Weighted cluster bounds for the two-orbital Kanamori model on the simple cubic lattice at n = 2

Spin-½ electrons move on an infinite three-dimensional lattice. Each site i also has a second orbital, labelled i′. The bond vectors, in the lattice basis, are (1,0,0), (0,1,0), (0,0,1). Each site has six bonds.

  H = Σ_bonds [−t T_ij − t′ T_i′j′] + Σ_sites [(U/2) q_i² + (U₂/2) q_i′² + U′ q_i q_i′ − J_H(2 S_i·S_i′ + (1/2) q_i q_i′ − P_ii′)],

with T_ij = Σ_σ (c†_iσ c_jσ + h.c.), q_i = n_i − 1, S_i the spin at i and P_ij = c†_i↑ c†_i↓ c_j↓ c_j↑ + h.c. Here t = 1, t′ = 0.2, U = 4, U₂ = 4, U′ = 2 and J_H = 1. There are n = 2 electrons per site, and e is the ground-state energy per site. How well do clusters of 2 to 4 sites bound e from below?

Bounds are rounded outwards (lower ones down, upper ones up), and levels are rounded down unless marked “about”. Unless stated otherwise, gaps and percentages come from the printed numbers.

Single bonds. Sharing each site's terms equally among its bonds writes H as a sum of two-site operators h.
  3 per cell: h = −T_12 − 0.2 T_1′2′ + (1/3)(q_1² + q_1′² + q_2² + q_2′²) + 0.25(q_1 q_1′ + q_2 q_2′) − (1/3)(S_1·S_1′ + S_2·S_2′) + (1/6)(P_11′ + P_22′). With N = 0 to 8 electrons the lowest levels are 11/6, 0.25, −1.0328, −1.5784, −1.9075, −1.5784, −1.0328, 0.25 and 11/6.
The minima add, so e ≥ 3 × (−1.9075) = −5.7225.

Upper bounds come from trial states. Uncorrelated sites, filled at random so as to minimize just the on-site terms, have energy −0.5. A Hartree–Fock state in a doubled cell (local spins up to 0.49 per orbital, hardly any net spin) gives e ≤ −1.4805. Separate rods holding 1/2 of the bonds, in matrix-product states of bond dimension 50, give e ≤ −1.0826. A gap is the distance from a lower bound to −1.4805, relative to the energy −0.5 + 1.4805 = 0.9805 gained over the uncorrelated sites.

Anderson's clusters. Averaging a ground state over the lattice's symmetries keeps its energy and gives equivalent terms equal means. So if a cluster operator h has the same total coefficient, for each type of term, as one cell of H, then e = ⟨h⟩, which is at least the lowest level λ of h over all sectors of particle number and Sᶻ. Particle–hole symmetry makes a chemical potential unnecessary. A cluster's means refer to the lowest state of h, or to a mixture if there are several. The table gives the lower bound on e when each total is shared equally, and when the shares are optimized. Sites are named by position, so 100 is the site at (1,0,0).
row | sites | shape | bonds | largest sector | equal weights | optimized | gap | seconds
(a) | 000 001 010 | path | 2 | 400 | −4.0177 | −3.7534 | 232% | 0.3
(b) | 000 001 010 011 | 4-ring | 4 | 4900 | −2.8606 | −2.8606 | 141% | 2
(c) | 000 001 010 100 | star | 3 | 4900 | −3.3898 | −2.9299 | 148% | 19

Number the sites as listed, from 1. Row (a) has bonds 12 13. In its certificate, h is the sum over rows of the coefficient times the average of the operators.
operators | equal share | mean at equal shares (uncertified) | optimized coefficient, rounded
q_i², total 2:
  q_1² | 1/3 | 0.43 | 2
  q_2², q_3² | 2/3 | 0.29 | 0
q_i′², total 2:
  q_1′² | 1/3 | 0.17 | 1.64
  q_2′², q_3′² | 2/3 | 0.09 | 0.36
q_i q_i′, total 1.5:
  q_1 q_1′ | 1/3 | −0.02 | 1.11
  q_2 q_2′, q_3 q_3′ | 2/3 | −0.01 | 0.39
S_i·S_i′, total −2:
  S_1·S_1′ | 1/3 | 0.05 | −2
  S_2·S_2′, S_3·S_3′ | 2/3 | 0.14 | 0
P_ii′, total 1:
  P_11′ | 1/3 | −0.01 | 0.9
  P_22′, P_33′ | 2/3 | −0.01 | 0.1
The terms that leave no choice add −3(T_12 + T_13)/2 − 0.6(T_1′2′ + T_1′3′)/2.
With 0, 1, 2, … electrons the lowest levels are about 5.50, 1.27, −1.27, −3.03, −3.54, −3.754, −3.755, −3.754, −3.54, −3.03, −1.27, 1.27, 5.50. The proved minimum gives e ≥ −3.7553. A separate certificate, not shown, has less rounded coefficients, and its own minimum over all particle numbers gives −3.7534. Equal weights let ⟨q_1²⟩ exceed ⟨q_2²⟩ by 0.14, and the optimum brings both to about 0.37.

Reweighting (a) gains 0.2643, or 10% of its gap at equal weights. By the unrounded bounds of separate runs, reweighting only q_i² with q_i′² gives 63% of that gain, only S_i·S_i′ gives 39%, only q_i q_i′ gives 1% and only P_ii′ gives under 1%. Reweighting all but q_i² with q_i′² gives 40%, all but S_i·S_i′ gives 78%, all but q_i q_i′ gives 96% and all but P_ii′ gives 98%.

The gap 2.2729 of (a) splits among the terms of H by the difference of their uncertified means:
term | coefficient per site | mean in the bound | in the best trial state | part of the gap
T_ij | −3 | 1.34521 | 0.51487 | 2.491
T_i′j′ | −0.6 | 0.90762 | 0.16336 | 0.447
q_i² | 2 | 0.37476 | 0.23790 | −0.274
q_i′² | 2 | 0.13218 | 0.02041 | −0.224
q_i q_i′ | 1.5 | −0.01834 | 0.00000 | 0.028
S_i·S_i′ | −2 | 0.07459 | 0.17727 | −0.205
P_ii′ | 1 | −0.01033 | 0.00000 | 0.010

Result: −2.8606 ≤ e ≤ −1.4805, a gap of 141%. The lower bound comes from row (b), by a separate certificate that is not shown.